O(4) quantum rotors on the sodalite net

Each site of the infinite sodalite net (the corners and edges of space-filling truncated octahedra) has a unit vector n with 4 components, whose squared angular momentum L² has levels l(l + 2). A site has 4 neighbours.
H = ½ Σ L_i² − (3/2) Σ_⟨ij⟩ n_i·n_j.
Bound the ground-state energy per site, e.

Bounds are rounded outwards (lower ones down, upper ones up). Gaps come from the printed bounds.

Write the coupling as −3n·γn, where the matrix γ has 1/4 on bonds. Then −1 ≤ γ ≤ 1, and dropping L² gives e ≥ −3. Next give each bond the share |γ_ij| of its ends' kinetic energy. Its ground state is rotation invariant, and there it is |γ_ij| times the pendulum L² − 6 cos θ, with cos θ = n_i·n_j, which is tridiagonal on the zonal harmonics C_l, since cos θ C_l = ((l + 2)C_(l+1) + l C_(l−1))/(2l + 2). Its off-diagonal entries are negative, so putting any positive numbers in place of the C_l bounds it by the least ratio of a row's value to its C_l. Successive ratios C_l/C_(l−1) = 0.357, 0.209, 0.135, 0.107, 1, 1, … give at least −2.143. The shares add up to ½ per site, so e ≥ −1.072.

Completing a square gives L_i² ≥ div F_i − F_i² for any tangent field F_i. For a matrix B = b(γ), let F_i be the part of (Bn)_i tangent to the sphere, and s = n_i·(Bn)_i. Then L_i² ≥ 3(B_ii − s) + s² − (Bn)_i², and s² − 3s ≥ −9/4. What is left of H is a quadratic form in unit vectors, which its extreme eigenvalue bounds, so
e ≥ (3/2) tr b − 9/8 − ½ max(b² + 6γ),
with the trace taken per site and the maximum over −1 ≤ γ ≤ 1. Closed walks give tr γ² = 4/4² = 1/4, tr γ⁴ = 32/4⁴ and tr γ⁶ = 312/4⁶, while tr γ = tr γ³ = tr γ⁵ = 0.
b = 2.27 − 1.32γ has tr b = 2.27 and b² + 6γ = 5.1529 + 0.0072γ + 1.7424γ² ≤ 6.903, so e ≥ −1.172.
b = 2.49 − 1.36γ − 0.58γ² has tr b = 2.345 and b² + 6γ = 6.2001 − 0.7728γ − 1.0388γ² + 1.5776γ³ + 0.3364γ⁴ ≤ 6.306, so e ≥ −0.761.
b = 2.48 − 1.21γ − 0.55γ² − 0.34γ³ has tr b = 2.3425 and b² + 6γ = 6.1504 − 0.0016γ − 1.2639γ² − 0.3554γ³ + 1.1253γ⁴ + 0.374γ⁵ + 0.1156γ⁶ ≤ 6.151, so e ≥ −0.687.
The spherical model's b = √(6 − 6γ) has tr b ≥ 2.3527 by Gauss quadrature, so e ≥ −0.596, which is the spin-wave energy less 9/8.

From above, independent rotors with |ψ|² = exp(κ cos θ) have ⟨cos θ⟩ = m(κ) = I₂(κ)/I₁(κ) and energy (3/8)κm − 3m². At κ = 3.3, m = 0.5989 and e ≤ −0.334. If |ψ|² is the distribution of the directions of correlated Gaussian vectors, the bound is only −0.323.

The table collects the lower bounds, by the degree of b. Gaps to −0.334 are relative to the best trial state's |e|, 0.334.
method | e ≥ | gap | seconds
single bonds | −1.072 | 221% | –
degree 1 | −1.172 | 251% | 0.006
degree 2 | −0.761 | 128% | 0.008
degree 3 | −0.687 | 106% | 0.02
degree 5 | −0.624 | 87% | 0.02
degree 8 | −0.603 | 81% | 0.06
square root | −0.596 | 78% | 0.08
So −0.596 ≤ e ≤ −0.334. Second-order perturbation theory gives −(2 × 9/4)/12 ≈ −0.375, which isn't excluded. Spin waves give −3 + 3/2 × 2.353 ≈ 0.53, above a trial state.

With N components, the coupling scaled as N(N − 1), and the better lower bound's gap relative to the size of the upper bound:
N | factor | e ≥ (bonds) | e ≥ (square root) | e ≤ | state | gap
2 | 1/6 | −0.190 | −0.145 | −0.070 | product | 107%
3 | 1/2 | −0.548 | −0.337 | −0.181 | product | 86%
5 | 5/3 | −1.77 | −0.93 | −0.57 | Gaussian | 63%
9 | 6 | −6.21 | −2.95 | −2.26 | Gaussian | 31%
16 | 20 | −20.46 | −9.22 | −7.93 | Gaussian | 16%
32 | 248/3 | −83.86 | −36.56 | −33.89 | Gaussian | 7.9%